Ising model on the strained honeycomb lattice, with J₁, J₂, J₄, J₄′, J₅ and J₆

The infinite strained honeycomb lattice has sites (0,0), (0,2), repeated with periods (1,3) and (−1,3), with metric R² = 4x² + y². Each site has a spin σ = ±1, and H = Σ J σᵢσⱼ, counting each pair once, with couplings labelled by symmetry class.

class | R² | example | pairs per site
1 | 4 | (0,0) to (0,2) | 1/2
2 | 5 | (1,−1) to (0,0) | 1
4 | 16 | (0,0) to (2,0) | 1
4′ | 16 | (0,−4) to (0,0) | 1/2
5 | 20 | (0,0) to (2,2) | 1
6 | 29 | (0,0) to (1,5) | 1

Bound the ground-state energy per site, E₀, for (J₁, J₂, J₄, J₄′, J₅, J₆) = (20, −7, −5, −7, −2, 9), (−3, −2, −2, 2, 1, 3), (−12, 3, 2, 1, −2, 2), (3, −2, 1, −1, 1, 1) and (3, −1, 1, −1, 1, 1).

With spatial averages C = ⟨σᵢσⱼ⟩, the energy per site is E = (1/2)J₁C₁ + J₂C₂ + J₄C₄ + (1/2)J₄′C₄′ + J₅C₅ + J₆C₆. An inequality that holds in every state of a small cluster can be averaged over all the cluster's symmetry images. That makes it a linear constraint on these moments in any configuration, periodic or not. Below, a, b, c, … are the values on a cluster's sites, in order, and brackets give the classes of their pairs. Each step adds a constraint that the last optimum violates, and minimizes E again. The steps were picked from a wider search, with the final certificate known.

For (20, −7, −5, −7, −2, 9), E = 10C₁ − 7C₂ − 5C₄ − (7/2)C₄′ − 2C₅ + 9C₆. Term by term, E ≥ −73/2 at the moments (C₁, C₂, C₄, C₄′, C₅, C₆) = (−1, 1, 1, 1, 1, −1).
On the right triangle a (0,0), b (2,0), c (0,2) [ac in class 1; ab in 4; bc in 5], ⟨(a−b+c)²⟩ = 3 + 2C₁ − 2C₄ − 2C₅ ≥ 1, as the sum is odd, so L₁ = 1 + C₁ − C₄ − C₅ ≥ 0. It was −2 at the last optimum; now linear programming gives E ≥ −65/2 at (−1, 1, 1, 1, −1, −1).
On the 4-site cluster a (0,0), b (1,−1), c (1,3), d (0,2) [da in 1; ab, cd in 2; bc in 4′], one of a = b, b = c, c = d, d ≠ a must fail. Their failure rates obey 2(1 − C₂)/2 + (1 − C₄′)/2 + (1 + C₁)/2 ≥ 1, or L₂ = 2 + C₁ − 2C₂ − C₄′ ≥ 0. It was −2; now E ≥ −51/2 at (−1, 1, 1, −1, −1, −1).
On a (1,−1), b (2,0), c (0,2), d (−1,−3) [ab in 2; bc, da in 5; cd in 6], one of a = b, b ≠ c, c ≠ d, d ≠ a must fail. Their failure rates obey (1 − C₂)/2 + 2(1 + C₅)/2 + (1 + C₆)/2 ≥ 1, or L₃ = 2 − C₂ + 2C₅ + C₆ ≥ 0. It was −2; now E ≥ −24 at (−1, 0, 1/2, 1, −1/2, −1).
On (0,0), (2,0), (1,5) [ab in 4; ac, bc in 6], (a+b+c)² ≥ 1 gives L₄ = 1 + C₄ + 2C₆ ≥ 0. It was −1/2; now E ≥ −45/2 at (−1, 0, 3/5, 1, −3/5, −4/5).
The certificate is E + 45/2 = 8L₁ + 2L₂ + 3L₃ + 3L₄ + (3/2)(1 − C₄′), in which no term is negative. From above, a search of periodic cells suggests σ = −1 only where y ≡ 0, 2, 3, 6, 14, 17 mod 18 (12-site cell). Per cell 4 of 6, 4 of 12, 0 of 12, 0 of 6, 8 of 12 and 12 of 12 pairs are antiparallel, and the moments are (−1/3, 1/3, 1, 1, −1/3, −1), so E₀ = −45/2.
Relative to the ordering energy (a uniformly random configuration’s energy minus this one’s), 45/2, the gap went 62%, 44%, 13%, 6.7%, 0, and dropping one constraint reopens it to 31% (L₁), 18% (L₂), 13% (L₃) or 6.7% (L₄). The simpler choice of σ = −1 only where y ≡ 0, 2, 3, 11 mod 12 (8-site cell) has moments (0, 1, 1, 0, 0, −1), so the certificate's nonzero term is 1 − C₄′ = 1, and it lies (3/2)·1 = 3/2 above the lower bound.

For (−3, −2, −2, 2, 1, 3), E = −(3/2)C₁ − 2C₂ − 2C₄ + C₄′ + C₅ + 3C₆. With L₁ to L₄, E ≥ −19/2 at (1, 1, 1, −1, 0, −1).
On the sites of L₁, (b+c−a)² ≥ 1 gives L₅ = 1 − C₁ − C₄ + C₅ ≥ 0. It was −1; now E ≥ −17/2 at (1, 1, 1, −1, 1, −1).
On the sites of L₃, one of a = b, b = c, c ≠ d, d = a must fail. Their failure rates obey (1 − C₂)/2 + 2(1 − C₅)/2 + (1 + C₆)/2 ≥ 1, or L₆ = 2 − C₂ − 2C₅ + C₆ ≥ 0. It was −2; now E ≥ −8 at (0, 1, 1, −1, 0, −1).
On a (0,0), b (1,−1), c (1,3), d (−1,5) [ab in 2; bc in 4′; cd in 5; da in 6], one of a = b, b ≠ c, c ≠ d, d ≠ a must fail. Their failure rates obey (1 − C₂)/2 + (1 + C₄′)/2 + (1 + C₅)/2 + (1 + C₆)/2 ≥ 1, or L₇ = 2 − C₂ + C₄′ + C₅ + C₆ ≥ 0. It was −1; now E ≥ −7 at (0, 1, 1, 0, 0, −1).
The certificate is E + 7 = (3/2)L₅ + (3/4)L₆ + L₇ + (1/4)(1 − C₂) + (1/2)(1 − C₄) + (5/4)(1 + C₆). Take σ = −1 only where y ≡ 0, 2, 3, 11 mod 12 (8-site cell). Per cell 2 of 4, 0 of 8, 0 of 8, 2 of 4, 4 of 8 and 8 of 8 pairs are antiparallel, which matches the optimum, so E₀ = −7.
Relative to the ordering energy, 7, the gap went 36%, 21%, 14%, 0, and dropping one constraint reopens it to 21% (L₅), 21% (L₆) or 14% (L₇). For general couplings the multipliers are −J₁/2 on L₅, (J₄′ − J₁ − 2J₅)/4 on L₆, J₄′/2 on L₇, (J₁ − 4J₂ − 3J₄′ + 2J₅)/4 on (1 − C₂), (J₁ − 2J₄)/2 on (1 − C₄) and (J₁ − 3J₄′ + 2J₅ + 4J₆)/4 on (1 + C₆). Varying J₄′ alone, the proof holds for 0 ≤ J₄′ ≤ 7/3.

For (−12, 3, 2, 1, −2, 2), E = −6C₁ + 3C₂ + 2C₄ + (1/2)C₄′ − 2C₅ + 2C₆. With L₁ to L₇, E ≥ −27/2 at (1, −1, −1, −1, 1, 0).
On the sites of L₁, (a+b−c)² ≥ 1 gives L₈ = 1 − C₁ + C₄ − C₅ ≥ 0. It was −2; now E ≥ −23/2 at (1, −1, 1, −1, 1, −1).
On a (0,0), b (0,2), c (1,3), d (1,−1) [ab in 1; bc, da in 2; cd in 4′], one of a = b, b ≠ c, c ≠ d, d ≠ a must fail. Their failure rates obey (1 − C₁)/2 + 2(1 + C₂)/2 + (1 + C₄′)/2 ≥ 1, or L₉ = 2 − C₁ + 2C₂ + C₄′ ≥ 0. It was −2; now E ≥ −21/2 at (1, −1, 1, 1, 1, −1).
The certificate is E + 21/2 = L₄ + L₈ + (1/2)L₉ + (9/2)(1 − C₁) + 2(1 + C₂) + (1 − C₅). Take σ = −1 only where x ≡ 0 mod 2 (4-site cell). Per cell 0 of 2, 4 of 4, 0 of 4, 0 of 2, 0 of 4 and 4 of 4 pairs are antiparallel, which matches the optimum, so E₀ = −21/2.
Relative to the ordering energy, 21/2, the gap went 29%, 9.5%, 0, and dropping one constraint reopens it to 19% (L₈) or 9.5% (L₉). Dropping just L₄ costs nothing. For general couplings the multipliers are J₆/2 on L₄, (2J₄ − J₆)/2 on L₈, J₄′/2 on L₉, (J₆ − J₁ − 2J₄ − J₄′)/2 on (1 − C₁), J₂ − J₄′ on (1 + C₂) and (J₆ − 2J₄ − 2J₅)/2 on (1 − C₅). Varying J₂ alone, the proof holds for J₂ ≥ 1.

For (3, −2, 1, −1, 1, 1), E = (3/2)C₁ − 2C₂ + C₄ − (1/2)C₄′ + C₅ + C₆. With L₁ to L₉, E ≥ −22/5 at (−1, 4/5, −1, −3/5, −3/5, 0).
On (1,−1), (0,0), (2,0) [ab, ac in 2; bc in 4], (b+c−a)² ≥ 1 gives L₁₀ = 1 − 2C₂ + C₄ ≥ 0. It was −8/5; now E ≥ −4 at (−1, 0, −1, 1, −1, 0).
On the sites of L₁, (a+b+c)² ≥ 1 gives L₁₁ = 1 + C₁ + C₄ + C₅ ≥ 0. It was −2; now E ≥ −10/3 at (−1, 2/3, 1/3, −1/3, −1/3, −2/3).
On the parallelogram a (1,−1), b (0,0), c (0,2), d (1,−3) [bc, da in 1; ab in 2; cd in 6], one of a = b, b ≠ c, c ≠ d, d ≠ a must fail. Their failure rates obey (1 − C₂)/2 + 2(1 + C₁)/2 + (1 + C₆)/2 ≥ 1, or L₁₂ = 2 + 2C₁ − C₂ + C₆ ≥ 0. It was −4/3; now E ≥ −3 at (−1/2, 1/2, 0, 1/2, −1/2, −1/2).
On a (1,−3), b (1,−1), c (0,0), d (2,0), e (0,2), f (2,2) [ab, ce, df in 1; bc, bd in 2; ac, ad, be, bf in a further class 3, with R² = 13; cd, ef in 4; cf, de in 5; ae, af in 6], ⟨(a−b+2c+2d+2e+2f)²⟩ = 18 + 14C₁ − 8C₂ + 16C₄ + 16C₅ + 8C₆, so L₁₃ = 9 + 7C₁ − 4C₂ + 8C₄ + 8C₅ + 4C₆ ≥ 0. It was −5/2; now E ≥ −64/23 at (−9/23, 14/23, 5/23, 9/23, −9/23, −14/23).
On the sites of L₁₃, ⟨(a−b+c+d+e+f)²⟩ = 6 + 2C₁ − 4C₂ + 4C₄ + 4C₅ + 4C₆, so L₁₄ = 3 + C₁ − 2C₂ + 2C₄ + 2C₅ + 2C₆ ≥ 0. It was −4/23; now E ≥ −30/11 at (−5/11, 7/11, 3/11, 3/11, −5/11, −5/11).
On a (1,−3), b (1,−1), c (0,0), d (2,0), e (0,2), f (2,2), add these lines, whose means follow the arrows:
  2ab + ce + df → 4C₁
  −(bc + bd) → −2C₂
  cd + ef → 2C₄
  cf + de → 2C₅
  ae + af → 2C₆
Over 2⁶ states the least sum is −4, so L₁₅ = 2 + 2C₁ − C₂ + C₄ + C₅ + C₆ ≥ 0. It was −2/11; now E ≥ −8/3 at (−1/3, 2/3, 1/3, 1/3, −1/3, −2/3).
The certificate is E + 8/3 = (1/2)L₂ + (1/3)L₁₄ + (1/3)L₁₅. Take σ = −1 only at (−1,−1), (1,−1), (0,0), (2,0), (0,2), (1,3), with periods (3,−3), (3,9) (12-site cell). Per cell 4 of 6, 2 of 12, 4 of 12, 2 of 6, 8 of 12 and 10 of 12 pairs are antiparallel, which matches the optimum, so E₀ = −8/3.
Relative to the ordering energy, 8/3, the gap went 65%, 50%, 25%, 13%, 4.3%, 2.3%, 0, and dropping one constraint reopens it to 13% (L₂), 2.0% (L₁₄) or 2.3% (L₁₅). For general couplings the multipliers are −J₄′/2 on L₂, (J₄′ + J₆ − J₂ − 2J₄)/2 on L₃, (J₄′ + 3J₆ − J₂ − 2J₄ − 2J₅)/4 on L₄, (3J₄′ + J₆ − 3J₂ − 2J₄ − 2J₅)/4 on L₁₀, (4J₂ + 8J₄ + 4J₅ − J₁ − 5J₄′ − 4J₆)/6 on L₁₄ and (J₁ − J₂ − 2J₄ + 2J₄′ − J₅ + J₆)/3 on L₁₅. Varying J₅ alone, the proof holds for 1/2 ≤ J₅ ≤ 1. Below 1/2 the structure is beaten by σ = −1 only where x + y ≡ 0 mod 4 (4-site cell), with moments (−1, 0, −1, 1, 1, 0).

For (3, −1, 1, −1, 1, 1), E = (3/2)C₁ − C₂ + C₄ − (1/2)C₄′ + C₅ + C₆. With L₁ to L₁₅, E ≥ −81/35 at (−13/35, 11/35, 1/5, 1, −19/35, −3/5).
On (1,−1), (0,0), (1,3) [ab in 2; bc in 3; ac in 4′], (b+c−a)² ≥ 1 gives 1 − C₂ − C₄′ + C₃ ≥ 0. On a (1,−1), b (0,0), c (2,0), d (0,2), e (2,2) [bd, ce in 1; ab, ac in 2; ad, ae in 3; bc, de in 4; be, cd in 5], ⟨(b+c+d+e−a)²⟩ = 5 + 4C₁ − 4C₂ + 4C₄ + 4C₅ − 4C₃ ≥ 1, so 1 + C₁ − C₂ + C₄ + C₅ − C₃ ≥ 0. Adding these two cancels C₃ and leaves L₁₆ = 2 + C₁ − 2C₂ + C₄ − C₄′ + C₅ ≥ 0. It was −12/35; now E ≥ −25/11 at (−5/11, 1/11, 3/11, 1, −7/11, −7/11).
On a (1,3), b (1,−1), c (0,0), d (−1,5) [bc in 2; ab in 4′; da in 5; cd in 6], one of a = b, b ≠ c, c ≠ d, d ≠ a must fail. Their failure rates obey (1 − C₄′)/2 + (1 + C₂)/2 + (1 + C₆)/2 + (1 + C₅)/2 ≥ 1, or L₁₇ = 2 + C₂ − C₄′ + C₅ + C₆ ≥ 0. It was −2/11; now E ≥ −9/4 at (−1/2, 1/4, 1/2, 1, −1/2, −3/4).
The certificate is E + 9/4 = (1/8)L₄ + (5/8)L₁₅ + (1/4)L₁₆ + (1/8)L₁₇ + (1/8)(1 − C₄′). Take σ = −1 only where 15x − y ≡ 0, 4, 6, 10, 18, 22, 36, 40 mod 48 (16-site cell). Per cell 6 of 8, 6 of 16, 4 of 16, 0 of 8, 12 of 16 and 14 of 16 pairs are antiparallel, which matches the optimum, so E₀ = −9/4.
Relative to the ordering energy, 9/4, the gap went 2.9%, 1.0%, 0, and dropping one constraint reopens it to 3.7% (L₄), 5.7% (L₁₅), 2.9% (L₁₆) or 1.0% (L₁₇). The simpler choice of σ = −1 only where 6x + y ≡ 0, 2, 5, 6, 9, 14, 18 mod 21 (14-site cell) has moments (−3/7, 3/7, 3/7, 5/7, −3/7, −5/7), so the certificate's nonzero terms are L₁₇ = 4/7 and 1 − C₄′ = 2/7, and it lies (1/8)·(4/7) + (1/8)·(2/7) = 3/28 above the lower bound.

The searches whose results were kept took 0.4 s.